Handy–Bessis bounds for the potential −1/r + 0.5r² inside a hard wall at r = 4 (five dimensions, ℓ = 0)

A particle in five dimensions has H = ½p² + V(r) inside a hard wall at r = 4, with V = −1/r + 0.5r² and ħ = m = 1. Its angular momentum is ℓ = 0. Bound the lowest level of this sector, E₀.

Bounds, including derived ones, are rounded outwards (lower ones down, upper ones up). Widths come from the printed numbers.

The reduced radial function u obeys −0.5u″ + Uu = Eu, with U = r⁻² − r⁻¹ + 0.5r², and vanishes at the origin like r². The lowest state has no node, so μₜ = ∫rᵗ Gu dr, with G = r², are the moments of a positive measure. For a test function Gh, (H − E)Gh = GR with
  R = −0.5h″ − 2r⁻¹h′ + (0.5r² − r⁻¹ − E)h.
At E = E₀, ∫GRu dr = −σh(4), where σ = 0.5r² |u′| at r = 4. Taking h = rᵗ gives
  0.5μₜ₊₂ − Eμₜ − μₜ₋₁ − 0.5t(t + 3)μₜ₋₂ + σ·4ᵗ = 0
With μ₀ = 1, in terms of E, μ₁, μ₋₁ and μ₂,
  σ = E + μ₋₁ − 0.5μ₂
  μ₃ = 2 − 8E + 2Eμ₁ − 4μ₋₁ + 4μ₂
  μ₄ = 10 − 32E + 2μ₁ − 32μ₋₁ + 16μ₂ + 2Eμ₂
  μ₅ = −124E − 16E² + 18μ₁ + 4E²μ₁ − 128μ₋₁ − 8Eμ₋₁ + 66μ₂ + 8Eμ₂

Their Hankel matrix must be positive, also when weighted by 4r⁻¹ − 1. For instance,
  μ₁μ₃ − μ₂² = 2μ₁ − 8Eμ₁ + 2Eμ₁² + 4μ₁μ₂ − 4μ₁μ₋₁ − μ₂² ≥ 0
  μ₂μ₄ − μ₃² = −4 + 32E − 64E² − 8Eμ₁ + 32E²μ₁ − 6μ₂ + 32Eμ₂ + 16μ₋₁ − 64Eμ₋₁ − 4E²μ₁² + 2μ₁μ₂ − 16Eμ₁μ₂ + 16Eμ₁μ₋₁ + 2Eμ₂² − 16μ₋₁² ≥ 0
Where that fails, some h has R > 0 and is not negative at a wall, which the integral above forbids at E₀. At E = 1,
  h = r² − 5r + 7
  h′ = 2r − 5
  h″ = 2
  R = 0.5r⁴ − 2.5r³ + 2.5r² + 4r − 7 + 3r⁻¹
R is positive for 0 < r < 4, with minimum 0.28 at r ≈ 2.42. As h > 0 too, the local energy E + R/h exceeds E, and E₀ > 1 (Barta).
At E = 1.66,
  h = −r⁶ + 17r⁵ − 110r⁴ + 320r³ − 300r² − 397r + 764.7
  h′ = −6r⁵ + 85r⁴ − 440r³ + 960r² − 600r − 397
  h″ = −30r⁴ + 340r³ − 1320r² + 1920r − 600
  R = −0.5r⁸ + 8.5r⁷ − 53.34r⁶ + 132.78r⁵ + 42.6r⁴ − 959.7r³ + 2100.35r² − 1920.98r + 627.598 + 29.3r⁻¹
R is positive for 0 < r < 4, with minimum 0.45 at r ≈ 1.28. Also h > 0, so E₀ > 1.66.
At E = 3,
  h = r⁴ − 8r³ + 10r² + 52r − 109
  h′ = 4r³ − 24r² + 20r + 52
  h″ = 12r² − 48r + 20
  R = 0.5r⁶ − 4r⁵ + 2r⁴ + 49r³ − 90.5r² − 94r + 225 + 5r⁻¹
R is positive for 0 < r < 4, with minimum 0.88 at r ≈ 2.34. Here h(4) = 3, and h changes sign at r ≈ 2.70. Kept only where h < 0, so that hR < 0, the test function is a trial state of energy below E, so E₀ < 3.
At E = 1.74,
  h = r⁶ − 17r⁵ + 112r⁴ − 345r³ + 422r² + 123r − 523.4
  h′ = 6r⁵ − 85r⁴ + 448r³ − 1035r² + 844r + 123
  h″ = 30r⁴ − 340r³ + 1344r² − 2070r + 844
  R = 0.5r⁸ − 8.5r⁷ + 54.26r⁶ − 143.92r⁵ + 6.12r⁴ + 889.8r³ − 2218.98r² + 2468.98r − 1322.284 + 277.4r⁻¹
R is positive for 0 < r < 4, with minimum 0.12 at r ≈ 1.58. Here h(4) = 0.6, and h changes sign at r ≈ 3.19, so E₀ < 1.74.
The table has the best bounds found as more moments are used, each with an exactly checked h. Diagonalization guides the search for E. The interval's width is relative to the first excitation energy in this sector, E₁ − E₀ ≈ 2.10.

moments up to | matrix size | E₀ | width | seconds
r² | 2 | none | — | 0.02
r⁴ | 3 | [1.1, 4.9] | 1.8 | 0.04
r⁶ | 4 | [1.56, 2.5] | 0.45 | 0.04
r⁸ | 5 | [1.675, 1.728] | 0.025 | 0.05
r¹⁰ | 6 | [1.7042, 1.7119] | 0.0037 | 0.05
r¹² | 7 | [1.70857, 1.7100] | 6.8×10⁻⁴ | 0.05
r¹⁴ | 8 | [1.70899, 1.709116] | 6.0×10⁻⁵ | 0.06
r¹⁶ | 9 | [1.7090694, 1.7090757] | 3.0×10⁻⁶ | 0.08
r²⁰ | 11 | [1.70907161, 1.70907163] | 9.5×10⁻⁹ | 0.1

With moments up to r⁸: without the matrix weighted by 4r⁻¹ − 1, only E₀ ≥ 1.32 is found.

Let E* be the lowest level for ℓ = 1. With test functions r³ h, and now μₜ = ∫rᵗ r³ u dr and σ = 0.5r³ |u′| at r = 4,
  R = −0.5h″ − 3r⁻¹h′ + (0.5r² − r⁻¹ − E)h
  0.5μₜ₊₂ − Eμₜ − μₜ₋₁ − 0.5t(t + 5)μₜ₋₂ + σ·4ᵗ = 0
  σ = E + μ₋₁ − 0.5μ₂
  μ₃ = 2 − 8E + 2Eμ₁ − 2μ₋₁ + 4μ₂
  μ₄ = 14 − 32E + 2μ₁ − 32μ₋₁ + 16μ₂ + 2Eμ₂
At E = 2.84,
  h = −r⁶ + 17r⁵ − 112r⁴ + 340r³ − 371r² − 297.2r + 725
  h′ = −6r⁵ + 85r⁴ − 448r³ + 1020r² − 742r − 297.2
  h″ = −30r⁴ + 340r³ − 1344r² + 2040r − 742
  R = −0.5r⁸ + 8.5r⁷ − 53.16r⁶ + 122.72r⁵ + 148.58r⁴ − 1427.2r³ + 3092.14r² − 2864.952r + 835.2 + 166.6r⁻¹
R is positive for 0 < r < 4, with minimum 0.14 at r ≈ 2.47. Also h > 0, so E* > 2.84.
At E = 2.93,
  h = r⁶ − 17r⁵ + 113.7r⁴ − 365r³ + 509r² − 42.8r − 407
  h′ = 6r⁵ − 85r⁴ + 454.8r³ − 1095r² + 1018r − 42.8
  h″ = 30r⁴ − 340r³ + 1364.4r² − 2190r + 1018
  R = 0.5r⁸ − 8.5r⁷ + 53.92r⁶ − 133.69r⁵ − 94.641r⁴ + 1359.35r³ − 3376.47r² + 3996.404r − 2327.69 + 535.4r⁻¹
R is positive for 0 < r < 4, with minimum 0.15 at r ≈ 2.89. Here h(4) = 1, and h changes sign at r ≈ 3.27, so E* < 2.93.
Moments up to r²⁰ put E* in [2.88269711, 2.88269714], and E* − E₀ in [1.17362548, 1.17362553].